Spin conditions in density-matrix bounds: the tetrazolide ion (CHN₄⁻) with C–H at 1.3 Å, (8e, 8o)

The model geometry is planar C2v, with these bond lengths in Å: C–N1, C–N4 1.33; N1–N2, N3–N4 1.33; N2–N3 1.30; C–H 1.08. Angle: N4–C–N1 112°. From there C–H is set to 1.3 Å, the pieces moving rigidly. H is the Coulomb Hamiltonian of 8 electrons in the 8 natural orbitals of a CASSCF/6-31G solution, averaged equally over ³B₂ and ¹A₁, with 14 inner orbitals (7 a₁, 1 b₁, 6 b₂) kept full. This finite model is defined by its integrals in double precision, and its lower bounds say nothing about the continuum.

Orbitals (C2v labels; main atomic weights):
1 (a₁): σ(N2–N3); N2/N3 2p 90%
2 (a₁): σ(C–H); H 1s 47%, C 2p 38%
3 (a₂): π(N1–N2, N3–N4); N1/N4 2p 80%, N2/N3 2p 19%
4 (b₁): π(N2–N3); N2/N3 2p 81%, C 2p 17%
5 (a₂): π*(N–N); N2/N3 2p 80%, N1/N4 2p 18%
6 (b₁): π*(C–N); N1/N4 2p 48%, C 2p 45%
7 (a₁): σ*(C–H); H 1s 52%, C 2p 27%
8 (b₂): σ*(N2–N3); N2/N3 2p 68%, N2/N3 2s 26%

The determinant Φ with occupations |22211000⟩ and unpaired spins up lies at −255.8228 hartree. E is H's lowest triplet eigenvalue, in millihartree (mEh) from there, and −E will be called the correlation energy. How much does each way of imposing the spin tighten the lower bound, and can the bounds order the triplet and the singlet of this H?

Energy bounds are rounded outwards (lower ones down, upper ones up), unless marked ≈. The gaps and percentages that follow come from the printed numbers.

⟨H⟩ is linear in the one- and two-electron density matrices (the moments), so its minimum under conditions that every state obeys is a lower bound, here certified in interval arithmetic. The minimizing moments are called the optimum. With annihilators a, occupations n = a†a and their total N, ⟨B†B⟩ ≥ 0 for any linear combination B of monomials aa (D), a†a† (Q) or a†a (G). For aaa (T1) or a†aa (T2), the three-electron terms cancel in ⟨B†B + BB†⟩ ≥ 0. T2′ is ⟨B†B + CC†⟩ ≥ 0, where C is of type a†aa and B adds single annihilators to it.

Full CI (600 ³B₂ functions) gives a state Ψ with the leading weights |22211000⟩ 0.934, |22011200⟩ 0.018, |20211020⟩ 0.016, |22110200⟩ 0.0095, |02211002⟩ 0.0079, |22112000⟩ 0.0049 and occupations 1.978, 1.965, 1.943, 1.003, 0.993, 0.061, 0.035, 0.022. Ψ proves E ≤ −71.726 and is numerically exact, so a lower bound's gap to that is its own slack. The lowest singlet (¹A₁, led by |22220000⟩ 0.918, |22202000⟩ 0.021) is at most −291.664, the lowest quintet (⁵A₁, led by |22111100⟩ 0.968, |20111120⟩ 0.017) is at most 147.9 and the lowest septet (⁷A₁, led by |21111110⟩ 0.988, |01111112⟩ 0.0089) is at most 592.5.

With only ⟨X(N − 8)⟩ = 0, for X = 1 or a†a, every spin is admitted, so the singlet caps the bound at −291.664. ⟨X(S_z − 1)⟩ = 0 admits every S ≥ 1. ⟨S²⟩ = 2 on spin-averaged moments admits mixtures, such as 2/3 singlet and 1/3 quintet (2/3×0 + 1/3×6 = 2). Those trial states give 2/3×(−291.664) + 1/3×147.9 ≈ −145.1, which is below E and caps that bound. One can also fix ⟨S²⟩ together with any S_z of the triplet. In the top component, S_z = 1, which is Ψ's and has 5 ↑ and 3 ↓ electrons, ⟨S₋S₊⟩ = 2 − 1×2 = 0, so ⟨XS₊⟩ = 0 as well.

Lower bounds on E, with gaps over the correlation energy:
imposed | moments | DQG | DQG+T1 | DQG+T1+T2′ | seconds | ⟨S²⟩ at DQG
no spin | 319 | −304 (324%) | −295 (311%) | −293 (308%) | 0.2/0.4/1.8 | 0.00
S², averaged | 319 | −189.3 (164%) | −150.9 (110%) | −149.2 (108%) | 0.09/0.2/1.2 | 2.00
S_z = 1 alone | 804 | −77.11 (7.5%) | −72.680 (1.3%) | −71.873 (0.20%) | 0.6/1.3/7.6 | 2.00
S², S_z = 0 | 804 | −189.3 (164%) | −150.9 (110%) | −149.2 (108%) | 0.5/0.9/8.6 | 2.00
S², S_z = 1, S₊ | 804 | −77.08 (7.5%) | −72.621 (1.2%) | −71.850 (0.17%) | 0.8/1.7/11 | 2.00

The top component closes 95% of the averaged DQG gap. In a true triplet, the projection theorem gives that component's n↑, n↓ = n/2 ± 1/2 ⟨s·S⟩ for an orbital with occupation n and spin s. At the DQG optima (uncertified):
orbital | n↑, n↓ in Ψ | top component | averaged n | averaged ⟨s·S⟩ | implied n↑, n↓
1 | 0.990, 0.988 | 0.988, 0.986 | 1.942 | 0.083 | 1.013, 0.930
2 | 0.982, 0.982 | 0.981, 0.978 | 1.833 | 0.256 | 1.045, 0.789
3 | 0.980, 0.963 | 0.979, 0.932 | 1.797 | 0.336 | 1.067, 0.731
4 | 0.998, 0.005 | 0.996, 0.037 | 1.780 | 0.339 | 1.060, 0.721
5 | 0.987, 0.006 | 0.961, 0.007 | 0.227 | 0.337 | 0.282, −0.055
6 | 0.032, 0.029 | 0.060, 0.031 | 0.205 | 0.342 | 0.274, −0.069
7 | 0.018, 0.017 | 0.021, 0.018 | 0.165 | 0.252 | 0.209, −0.044
8 | 0.013, 0.010 | 0.014, 0.012 | 0.051 | 0.055 | 0.053, −0.002
No triplet has n₁↑ = 1.013, n₂↑ = 1.045, n₃↑ = 1.067, n₄↑ = 1.060, n₅↓ = −0.055, n₆↓ = −0.069, n₇↓ = −0.044 or n₈↓ = −0.002.

Even in the top component, the DQG optimum violates T1, for example on orbitals 2 [σ(C–H)], 6 [π*(C–N)] and 7 [σ*(C–H)]. For B = a₇↑a₆↑a₂↓ (braces are anticommutators), {B†, B} = n₂↓n₆↑n₇↑ + (1−n₂↓)(1−n₆↑)(1−n₇↑) = 1 − n₂↓ − n₆↑ − n₇↑ + n₂↓n₆↑ + n₂↓n₇↑ + n₆↑n₇↑ has the rounded mean 0.000 in Ψ, but −0.008 in that optimum. Alone, this inequality gives E ≥ −76.90, closing 3.4% of the gap.

There too, the DQG optimum violates T2, for example on orbitals 2 [σ(C–H)], 3 [π(N1–N2, N3–N4)] and 7 [σ*(C–H)]. For B = a†₃↓a₇↑a₂↓, {B†, B} = n₂↓(1−n₃↓)n₇↑ + (1−n₂↓)n₃↓(1−n₇↑) = n₃↓ − n₂↓n₃↓ + n₂↓n₇↑ − n₃↓n₇↑ has the rounded mean 0.000 in Ψ, but −0.009 in that optimum. Alone, this inequality gives E ≥ −76.97, closing 2.1% of the gap.

With averaged moments, the DQG optimum violates T1, for example on orbitals 2 [σ(C–H)], 6 [π*(C–N)] and 7 [σ*(C–H)]. Take B₁ = a₇↑a₆↑a₂↓ and B₂ = a₇↑a₆↓a₂↑.
rounded mean of | averaged Ψ | DQG
{B₁†, B₁} = n₂↓n₆↑n₇↑ + (1−n₂↓)(1−n₆↑)(1−n₇↑) = 1 − n₂↓ − n₆↑ − n₇↑ + n₂↓n₆↑ + n₂↓n₇↑ + n₆↑n₇↑ | 0.000 | 0.010
{B₂†, B₂} = n₂↑n₆↓n₇↑ + (1−n₂↑)(1−n₆↓)(1−n₇↑) | 0.000 | −0.003
{B₁†, B₂} = [n₇↑ + (1−n₇↑)]a†₂↓a†₆↑a₆↓a₂↑ = a†₂↓a†₆↑a₆↓a₂↑ | 0.000 | 0.027
The last column's −0.003 for B₂ is already impossible, and the cross term makes it worse. For B = B₁ − B₂, ⟨B†B + BB†⟩ = 0.010 − 0.003 − 2×0.027 = −0.047, against 0.000 in the averaged Ψ.

The singlet is bounded with averaged moments and ⟨S²⟩ = 0. With the top component's bounds and the two trial energies, that encloses its height above the triplet.
conditions | singlet ≥ | at least | at most
DQG | −303.62 | −303.62 − (−71.726) = −231.894 | −291.664 − (−77.08) = −214.584
DQG+T1 | −294.33 | −294.33 − (−71.726) = −222.604 | −291.664 − (−72.621) = −219.043
DQG+T1+T2′ | −292.228 | −292.228 − (−71.726) = −220.502 | −291.664 − (−71.850) = −219.814
DQG proves that the singlet is the lower of the two in these orbitals, and the last rung pins the splitting to a width of 0.688, or 0.31% of the trial energies' difference.